A four-state model of the occupation of π₆ in 1,2-benzisoxazole, bounded by hand

1,2-Benzisoxazole, C₇H₅NO, has the SMILES c1ccc2oncc2c1, whose order numbers its heavy atoms. It is held planar, with these (y, z) in Å: C1 (−0.49, −1.73), C2 (0.92, −1.65), C3 (1.59, −0.43), C4 (0.78, 0.71), O5 (1.19, 2.00), N6 (0.05, 2.83), C7 (−0.99, 2.04), C8 (−0.62, 0.65), C9 (−1.28, −0.59). Hydrogens lie on the outer bisectors, with C–H = 1.09 Å. Take the Coulomb Hamiltonian Ĥ of 10 π electrons (52 more are frozen) in 8 orbitals: π₁² π₂² π₃² π₄² π₅² of Hartree–Fock (RHF) in 6-31G, and the lowest 3 of the 4 virtual π combinations closest to the STO-3G space. A is the occupation of π₆, the number of electrons in that orbital.

Keep only the RHF determinant Φ and the normalized parts π₄ π₅ → π₆ π₇ of ĤΦ, π₅² → π₇² of ĤΦ and π₄² → π₆² of ĤΦ. In that order, rounding defines a finite model. With rows separated by semicolons, the energy above Φ's, in 0.01 Eh, is
H = [0, 7, 7, 6; 7, 72, 2, 2; 7, 2, 68, 0; 6, 2, 0, 61],
and A = 0.1B, with
B = [0, 0, 0, 0; 0, 10, 0, 0; 0, 0, 0, 0; 0, 0, 0, 20].
Enclose ⟨B⟩ in the lowest eigenvector ψ of H, whose eigenvalue is E₀. Bounds are rounded outwards.

The bounds on s² and 2sΔ, and the second proof's energy U, are rounded up before they are used. Widths and the percentage come from the printed numbers.

Without its first row and column, H has Gershgorin discs that start at 72 − 2 − 2 = 68, 68 − 2 = 66 and 61 − 2 = 59. By interlacing, its second eigenvalue is at least β = 59. The discs of B give 0 ≤ B ≤ 20. A trial vector with mean energy U and variance σ² is within an angle of ψ whose sine s obeys s² ≤ σ²/(σ² + (β − U)²). If B has mean b and variance Δ² in it, splitting ψ along and across it gives b − 2sΔ − s²(b − 0) ≤ ⟨B⟩ ≤ b + 2sΔ + s²(20 − b).

Φ itself has U = b = 0, σ² = 7² + 7² + 6² = 134 and Δ² = 0. So s² ≤ 134/(134 + 59²) ≈ 0.0371, 2sΔ ≤ 0, and ⟨B⟩ lies in [0.00, 0.75].

First-order perturbation theory gives (1, −7/72, −7/68, −6/61), and 20 times that rounds to v = (20, −2, −2, −2). Then v·v = 412, Hv = (−40, −12, 0, −6) and Bv = (0, −20, 0, −40), so U = −764/412 ≈ −1.854369, σ² = 1780/412 − U² ≈ 0.88170, b = 120/412 ≈ 0.291 and Δ² = 2000/412 − b² ≈ 4.770. So s² ≤ 0.88170/(0.88170 + 60.854²) ≈ 0.000239, 2sΔ ≤ 0.0676, and ⟨B⟩ lies in [0.22, 0.37].

Correcting each entry but the first by its residual over H_ii − U gives (20, −2 + 15.7/73.9, −2 + 3.7/69.9, −2 + 9.7/62.9), and 5 times that rounds to v = (100, −9, −10, −9). Then v·v = 10262, Hv = (−187, 14, 2, 33) and Bv = (0, −90, 0, −180), so U = −19143/10262 ≈ −1.8654258, σ² = 36258/10262 − U² ≈ 0.053416, b = 2430/10262 ≈ 0.237 and Δ² = 40500/10262 − b² ≈ 3.891. So s² ≤ 0.053416/(0.053416 + 60.865²) ≈ 1.45×10⁻⁵, 2sΔ ≤ 0.0151, and ⟨B⟩ lies in [0.221, 0.253].

A second proof needs no gap. If H + λB − L is positive, its mean in ψ gives λ⟨B⟩ ≥ L − E₀ ≥ L − U, with U = −1.86542 from the last v. Each L is just under the lowest eigenvalue of H + λB, found numerically, at the best of 12 round λ of each sign. For λ = 0.1 and L = −1.84229 that matrix is [1.84229, 7, 7, 6; 7, 74.84229, 2, 2; 7, 2, 69.84229, 0; 6, 2, 0, 64.84229]. Eliminating from the last row up, exactly but shown rounded, leaves [1.287097, 6.814936, 7; 6.814936, 74.780602, 2; 7, 2, 69.84229], then [0.585516, 6.614484; 6.614484, 74.72333], and finally 0.585516 − 6.614484²/74.72333 ≈ 4×10⁻⁶. All pivots are positive, so ⟨B⟩ ≥ (−1.84229 + 1.86542)/0.1 = 0.2313.

For λ = −0.1 and L = −1.8914 that matrix is [1.8914, 7, 7, 6; 7, 72.8914, 2, 2; 7, 2, 69.8914, 0; 6, 2, 0, 60.8914]. Eliminating from the last row up, exactly but shown rounded, leaves [1.300184, 6.802928, 7; 6.802928, 72.825709, 2; 7, 2, 69.8914], then [0.599096, 6.602617; 6.602617, 72.768478], and finally 0.599096 − 6.602617²/72.768478 ≈ 1×10⁻⁵. All pivots are positive, so ⟨B⟩ ≤ (−1.8914 + 1.86542)/(−0.1) = 0.2598.

The second proof's interval is 1.1 times narrower than the first proof's best. Together they put ⟨B⟩ in [0.2313, 0.253], and this model's ⟨A⟩ in [0.02313, 0.0253]. Diagonalization (uncertified) gives E₀ = −1.86623, a second eigenvalue of 61.0 against β = 59, and ⟨B⟩ = 0.245, of whose size the width is 8.9%. With all ¹A′ states of these orbitals, ⟨A⟩ would be 0.09; the bounds cover neither the truncation nor the rounding.